A spin-1 Coulomb problem with Rashba coupling, in an in-plane Zeeman field

In effective atomic units, H = ½p² + 1.5(S_xp_y − S_yp_x) − ½S_x − 1/r, with spin-1 matrices S. Enclose E, the second level with even parity under x → −x combined with 2S_x² − 1, in the 2D continuum.

Bounds are rounded outwards (lower ones down, upper ones up), and each ε up to which W ≥ 0 is proved is rounded down. Gaps and percentages come from the printed numbers.

Without the attraction, H₀ has the lowest band ½p² − √((1.5p_y − 0.5)² + (1.5p_x)²). At its minimum the spin lies along the field, and the energy is E₀ = −1.5²/2 − 0.5 = −1.625. Below, a label (m, spin) stands for its normalized projection on the mirror sector, so that m = 0 with +1 has the spinor (|+1⟩ + |−1⟩)/√2.

Giving 0.285p² to the attraction puts its second level in this sector, n = 1/2, at −2/0.57. Then the band of H₀ − 0.285p² starts at −1.5²/0.86 − 0.5 = −134/43. Together, E ≥ −6.626.

To prove E ≥ ε, show that H − ε has at most one negative eigenvalue. For a share t of the kinetic energy, write H − ε = [t(p² + λ²)/2 − 1/r] + W. The bracket is diagonal in the Sturmians, which are Coulomb functions with the common exponent λ and ⟨1/r⟩ = 1. Its entries are tλn − 1, with n = radial nodes + |m| + ½, so only the first few are negative. If W ≥ 0, then W ≥ WP(PWP)⁻¹PW for any projector P (Aronszajn), and with P on a few Sturmians that leaves a finite matrix. For one function φ, with w = ⟨s, Wφ⟩ on each Sturmian s, the determinant changes sign, so that one negative eigenvalue is lifted, if ⟨φ, Wφ⟩ + Σw²/(tλn − 1) < 0. Sturmians left out of a table have w = 0.

Take t = 0.45, λ = 2.5 and ε = −4.1. Then the band of H₀ − 0.225p² starts at −1.5²/1.1 − 0.5 = −28/11. That is at least ε + tλ²/2 = −2.69375, so W ≥ 0. For the single Sturmian φ with n, m, spin = 1/2, 0, +1,
  Wφ = [0.6875/r + 0.975 + 1.5(S_xp_y − S_yp_x) − ½S_x]φ.
The table has each operator's element between s and φ at λ = 1. By scaling, w is their sum with the weights 0.975/2.5 = 0.39, 1.5 and −0.5/2.5 = −0.2, plus 0.6875 for s = φ.
s (n, m, spin) | overlap | S_xp_y − S_yp_x | S_x | w | tλn − 1 | w²/(tλn − 1)
1/2, 0, +1 | 1/2 | 0 | 0 | 0.8825 | −0.4375 | −1.780
1/2, 0, 0 | 0 | 0 | 1/2 | −0.1000 | −0.4375 | −0.02286
3/2, 0, +1 | −1/2 | 0 | 0 | −0.1950 | 0.6875 | 0.05531
3/2, 0, 0 | 0 | 0 | −1/2 | 0.1000 | 0.6875 | 0.01455
3/2, 1, 0 | 0 | 1/2 | 0 | 0.7500 | 0.6875 | 0.8182
The last column and ⟨φ, Wφ⟩ = 0.8825 add up to −0.032 < 0. That lifts one of the two negative eigenvalues, so E ≥ −4.1.

A mixture φ = Σ c·s does better, at t = 0.34, λ = 2.5 and ε = −3.42. Then the band of H₀ − 0.17p² starts at −1.5²/1.32 − 0.5 = −97/44. That covers ε + tλ²/2 = −2.3575. With ⟨X⟩ for ⟨s, Xφ⟩ at λ = 2.5,
  w = ⟨s, Wφ⟩ = 1.65·n·c + 0.295⟨1⟩ + 1.5⟨S_xp_y − S_yp_x⟩ − 0.5⟨S_x⟩.
s (n, m, spin) | c | ⟨1⟩ | ⟨S_xp_y − S_yp_x⟩ | ⟨S_x⟩ | w | tλn − 1 | w²/(tλn − 1)
1/2, 0, +1 | 15 | 3.0000 | −1.5000 | −1.8000 | 11.910 | −0.575 | −246.69
1/2, 0, 0 | −10 | −1.8000 | 2.1213 | 3.0000 | −7.0991 | −0.575 | −87.647
3/2, 0, +1 | 0 | −3.0000 | 0 | 1.4000 | −1.5850 | 0.275 | 9.1354
3/2, 0, 0 | −1 | 1.4000 | 0 | −3.0000 | −0.56200 | 0.275 | 1.15
3/2, 1, +1 | 0 | 0 | 0 | −1.2728 | 0.63640 | 0.275 | 1.47
3/2, 1, 0 | −3 | −1.8000 | 7.5000 | 1.2728 | 2.6576 | 0.275 | 25.683
3/2, 1, −1 | 3 | 1.8000 | −7.0711 | −1.2728 | −2.0143 | 0.275 | 14.754
5/2, 0, +1 | 0 | 0 | 1.5000 | 0.40000 | 2.0500 | 1.125 | 3.7356
5/2, 0, 0 | 0 | 0.40000 | −2.1213 | 0 | −3.0640 | 1.125 | 8.3450
5/2, 1, +1 | 0 | 0 | 0 | 0.73485 | −0.36743 | 1.125 | 0.120
5/2, 1, 0 | 0 | 1.0392 | 0 | −0.73485 | 0.67399 | 1.125 | 0.404
5/2, 1, −1 | 0 | −1.03923 | −1.22474 | 0.734847 | −2.5111 | 1.125 | 5.6050
5/2, 2, −1 | 0 | 0 | −3.6742 | 0 | −5.5113 | 1.125 | 26.999
Here Σ cw = 236.2 and the last column sums to −236.9. Their total is negative, so E ≥ −3.42.

Now P takes all Sturmians with n ≤ N. The upper bound is Rayleigh–Ritz's in the same shells, with its own λ, and both are checked in interval arithmetic.
N | functions | λ | t | lower | upper | gap/binding | seconds, given λ
1/2 | 2 | 2.7 | 0.41 | −3.97 | −1.5 | 1.8 | 0.009
3/2 | 7 | 2.7 | 0.31 | −3.31 | −2.72 | 0.42 | 0.009
5/2 | 15 | 2.7 | 0.27 | −3.077 | −3.002 | 0.053 | 0.01
9/2 | 40 | 2.7 | 0.27 | −3.03220 | −3.03090 | 9.2e-4 | 0.01
13/2 | 77 | 2.7 | 0.27 | −3.031522 | −3.031495 | 1.9e-5 | 0.02
19/2 | 155 | 2.7 | 0.27 | −3.031509298 | −3.031509211 | 6.2e-8 | 0.03
The binding energy obeys 1.406509211 ≤ E₀ − E ≤ 1.406509298, and relative gaps use its lower end. The earlier lower bounds fall short of the best upper one by 256% (shared kinetic energy), 76% (one-function projection) and 28% (mixture).

Keeping only the lowest angular momenta, at N = 13/2 and the same λ, with t searched afresh:
max abs(m) | its weight in ψ at N = 19/2 (uncertified) | lower | upper
0 | 0.6496 | −3.91 | −1.4
1 | 0.2917 | −3.18 | −2.79
2 | 0.0573 | −3.0344 | −3.0276
3 | 0.0013 | −3.031556 | −3.031430
4 | 2.1e-5 | −3.031522 | −3.031494

At N = 13/2 and λ = 2.7, a small t leaves more Sturmians with tλn < 1, and a large t makes W ≥ 0 fail sooner:
t | 1/(tλ) | W ≥ 0 is proved up to ε = | lower
0.03 | 12.3 | −1.770 | none found
0.07 | 5.29 | −1.965 | −3.03186
0.1 | 3.70 | −2.115 | −3.03164
0.27 | 1.37 | −3.026 | −3.031522
0.54 | 0.686 | −4.914 | −4.92

The best Ritz function's moments (uncertified) are ⟨1/r⟩ ≈ 3.88, ⟨r⟩ ≈ 0.522, ⟨S_xp_y − S_yp_x⟩ ≈ −1.89 and ⟨S_x⟩ ≈ −0.647.

Other levels, bounded the same way:
sector | level | lower | upper | level − E ≥ | ≤
odd mirror parity | 1 | −3.2777 | −3.2776 | −0.2462 | −0.2460
even mirror parity | 1 | −4.0766 | −4.0765 | −1.0451 | −1.0449

Varying a factor on the coupling:
factor | E₀ | binding at least | at most
0.3 | −0.60125 | 1.0570 | 1.0571
0.7 | −1.05125 | 1.2390 | 1.2392
1 | −1.625 | 1.4065 | 1.4066
1.4 | −2.705 | 1.6475 | 1.6476